Model of an ion on its second red and first blue sidebands: seventh level of a sector

A doublet (σz = ±1, σ₊ = σ₋† = |↑⟩⟨↓|) couples to an untruncated oscillator a. In units of a's quantum,
H = a†a + 1.5σz + 0.6(a²σ₊ + a†²σ₋) + 0.2(a†σ₊ + aσ₋).
Enclose the seventh-lowest eigenvalue E among the states that H connects to |0,↓⟩ (no quanta).

Bounds are rounded outwards (lower ones down, upper ones up). Gaps come from the printed numbers.

a²σ₊ annihilates |0,↓⟩, and a†σ₊ and a†²σ₋ alternately generate |0,↓⟩, |1,↑⟩, |3,↓⟩, |4,↑⟩, |6,↓⟩, …. In this chain d(n) = ⟨n|H|n⟩ and β(n) = ⟨n−1|H|n⟩², counting sites from 0.
|3j,↓⟩: d(2j) = 3j − 1.5, β(2j) = 0.36(3j)(3j−1).
|3j+1,↑⟩: d(2j+1) = (3j+1) + 1.5 = 3j + 2.5, β(2j+1) = 0.04(3j+1).
Thus d = −1.5, 2.5, 1.5, 5.5, 4.5, 8.5, 7.5, 11.5, … and β = 0, 0.04, 2.16, 0.16, 10.8, 0.28, 25.92, 0.4, ….

For any weight q > 0, a link can lower the energy by at most qψ(n)² + (β/q)ψ(n−1)², by a completed square. So H ≥ diag R, with R(n) = d(n) − q(n) − β(n+1)/q(n+1) and q(0) = 0. For the tail, q(2j) = 0.6(3j) and q(2j+1) = 0.125(3j+1) give
R(2j) = 3j − 1.5 − 0.6(3j) − 0.32 = 1.2j − 1.82,
R(2j+1) = 3j + 2.5 − 0.125(3j+1) − 0.6(3j+2) = 0.825j + 1.175.
Beyond site 15, R(n) ≥ R(17) = 7.775 ≥ x = 5.248, so there the pivots of H − x, eliminated inwards by p(n) = d(n) − x − β(n+1)/p(n+1), are at least q(n). From q(16) = 14.4, rounding down:
p(15): 18.252 − 198.72/14.4 → 4.452
p(14): 14.252 − 0.88/4.452 → 14.054
p(13): 15.252 − 151.2/14.054 → 4.493
p(12): 11.252 − 0.76/4.493 → 11.082
p(11): 12.252 − 110.16/11.082 → 2.311
p(10): 8.252 − 0.64/2.311 → 7.975
p(9): 9.252 − 75.6/7.975 → −0.228
p(8): 5.252 + 0.52/0.228 → 7.532
p(7): 6.252 − 47.52/7.532 → −0.058
p(6): 2.252 + 0.4/0.058 → 9.148
p(5): 3.252 − 25.92/9.148 → 0.418
p(4): −0.748 − 0.28/0.418 → −1.418
p(3): 0.252 + 10.8/1.418 → 7.868
p(2): −3.748 − 0.16/7.868 → −3.769
p(1): −2.748 + 2.16/3.769 → −2.175
p(0): −6.748 + 0.04/2.175 → −6.73
With six negative pivots, Sylvester's law of inertia allows at most six levels below x, so E ≥ 5.248.

Cutting the chain after site 15 can only raise each level (Ritz). At x = 5.25, rounding up:
p(15): 18.25 → 18.25
p(14): 14.25 − 0.88/18.25 → 14.202
p(13): 15.25 − 151.2/14.202 → 4.604
p(12): 11.25 − 0.76/4.604 → 11.085
p(11): 12.25 − 110.16/11.085 → 2.313
p(10): 8.25 − 0.64/2.313 → 7.974
p(9): 9.25 − 75.6/7.974 → −0.23
p(8): 5.25 + 0.52/0.23 → 7.511
p(7): 6.25 − 47.52/7.511 → −0.076
p(6): 2.25 + 0.4/0.076 → 7.514
p(5): 3.25 − 25.92/7.514 → −0.199
p(4): −0.75 + 0.28/0.199 → 0.658
p(3): 0.25 − 10.8/0.658 → −16.163
p(2): −3.75 + 0.16/16.163 → −3.74
p(1): −2.75 + 2.16/3.74 → −2.172
p(0): −6.75 + 0.04/2.172 → −6.731
Seven are negative, so E < 5.25.

Likewise, with more digits and enough sites to converge, for levels 1 to 8:
level | uncoupled | lower | upper
1 | −1.5 | −1.5122 | −1.5121
2 | 1.5 | 0.4101 | 0.4102
3 | 2.5 | 1.6332 | 1.6333
4 | 4.5 | 2.8409 | 2.8410
5 | 5.5 | 3.5641 | 3.5642
6 | 7.5 | 4.0465 | 4.0466
7 | 8.5 | 5.2489 | 5.2490
8 | 10.5 | 6.4505 | 6.4506
Levels 5 and 6 stay at least 0.482 apart.

Levels 6 to 8 have the mean spacing D ≈ 1.20. Each row is a separate certificate, whose pivots keep more digits than the worked ones.
last site kept | lower (pivots) | upper (chain cut there) | gap/D | time
6 | 2.9 (tail) | 13.2 | 8.6 | 3 ms
8 | 4.18 (tail) | 8.34 | 3.5 | 4 ms
10 | 5.22 | 5.39 | 0.14 | 3 ms
12 | 5.241 | 5.257 | 0.013 | 3 ms
15 | 5.24884 | 5.24905 | 1.8e-4 | 3 ms
18 | 5.248936073 | 5.248936121 | 4.0e-8 | 4 ms
(tail): set by the least R further out.

The uncertified eigenvector's largest weights are 44.1% on |15,↓⟩, 37.1% on |13,↑⟩ and 5.3% on |16,↑⟩, with ⟨a†a⟩ ≈ 14.1 and ⟨σz⟩ ≈ −0.056.